Energy bounds for the spin-1 transverse-field Ising chain with period-doubling bonds

An infinite chain has spins Sₙ of length 1 (ħ = 1). A bond of type A adds −0.5 SˣₙSˣₙ₊₁ to H, and one of type B adds −SˣₙSˣₙ₊₁. Each site adds −0.5 Sᶻₙ. The letters are those of the infinite word that A → AB, B → AA generates. Bound the ground-state energy per site, e.

Bounds are rounded outwards (lower ones down, upper ones up). Gaps come from the printed bounds.

The word begins ABAAABABABAAABAAABAAABAB. The letter counts transform by [[1, 2], [1, 0]], with leading eigenvalue 2, so A and B have frequencies 2/3 and 1/3. Counting longer words in the substituted ones gives theirs likewise. Share each term equally among the windows of three spins that hold it. H is the sum of the windows' operators, so e is at least the mean of their lowest levels.

bonds | frequency | operator | lowest level
AA | 1/3 | −0.25 Sˣ₁Sˣ₂ − 0.25 Sˣ₂Sˣ₃ − (1/6) Sᶻ₁ − (1/6) Sᶻ₂ − (1/6) Sᶻ₃ | −0.6448
AB | 1/3 | −0.25 Sˣ₁Sˣ₂ − 0.5 Sˣ₂Sˣ₃ − (1/6) Sᶻ₁ − (1/6) Sᶻ₂ − (1/6) Sᶻ₃ | −0.8504
BA | 1/3 | −0.5 Sˣ₁Sˣ₂ − 0.25 Sˣ₂Sˣ₃ − (1/6) Sᶻ₁ − (1/6) Sᶻ₂ − (1/6) Sᶻ₃ | −0.8504

So e ≥ −0.7819.

On four spins equal shares give −0.7792. Shares may depend on the word, if they still add up along the chain. These optimized and rounded ones do better:

bonds | frequency | operator | lowest level
AAA | 1/6 | −0.1 Sˣ₁Sˣ₂ − 0.3 Sˣ₂Sˣ₃ − 0.1 Sˣ₃Sˣ₄ − 0.05 Sᶻ₁ − 0.2 Sᶻ₂ − 0.2 Sᶻ₃ − 0.05 Sᶻ₄ | −0.6316
AAB | 1/6 | −0.1 Sˣ₁Sˣ₂ − 0.4 Sˣ₂Sˣ₃ − 0.5 Sˣ₃Sˣ₄ − 0.05 Sᶻ₁ − 0.25 Sᶻ₂ − 0.3 Sᶻ₃ − 0.15 Sᶻ₄ | −1.1497
ABA | 1/3 | 0 | 0
BAA | 1/6 | −0.5 Sˣ₁Sˣ₂ − 0.4 Sˣ₂Sˣ₃ − 0.1 Sˣ₃Sˣ₄ − 0.15 Sᶻ₁ − 0.3 Sᶻ₂ − 0.25 Sᶻ₃ − 0.05 Sᶻ₄ | −1.1497
BAB | 1/6 | −0.5 Sˣ₁Sˣ₂ − 0.5 Sˣ₂Sˣ₃ − 0.5 Sˣ₃Sˣ₄ − 0.15 Sᶻ₁ − 0.35 Sᶻ₂ − 0.35 Sᶻ₃ − 0.15 Sᶻ₄ | −1.6699

So e ≥ −0.7669.

From above, cut the chain into blocks in symmetrized ground states, so that cut bonds average to zero. For example, open blocks have ground energies −1.068 for A, −1.307 for B, −2.269 for AAA, −2.585 for AAB, −2.619 for ABA and −2.927 for BAB. Optimized cuts give e ≤ −0.613 for blocks of up to 2 spins, −0.674 for 4, −0.703 for 6, −0.725 for 8 and −0.728 for 10. With up to six, the main blocks are BAAAB (28% of the spins), BABAB (21%) and AABAA (19%). After 10 substitutions A and B become blocks of 1024 and 1024 spins that tile the chain with the frequencies of A and B. On them, matrix-product states of bond dimension 16 have energies of at most −782.68 and −782.68, so the mean energy over the mean length gives e ≤ −0.7643.

In the optimized lower bounds below, each window may pass to the next any operator on their common spins, which can beat the shares printed above. A gap is the distance to −0.7643, as a fraction of |e| ≈ 0.7643.

spins | words | equal shares | gap | optimized | gap | time
3 | 3 | −0.7819 | 2.3% | −0.7690 | 0.61% | 0.1 s
4 | 5 | −0.7792 | 1.9% | −0.7658 | 0.20% | 0.6 s

Hence −0.7658 ≤ e ≤ −0.7643. The lower bound comes from the optimized windows of four spins in this table, by a separate certificate that is not printed.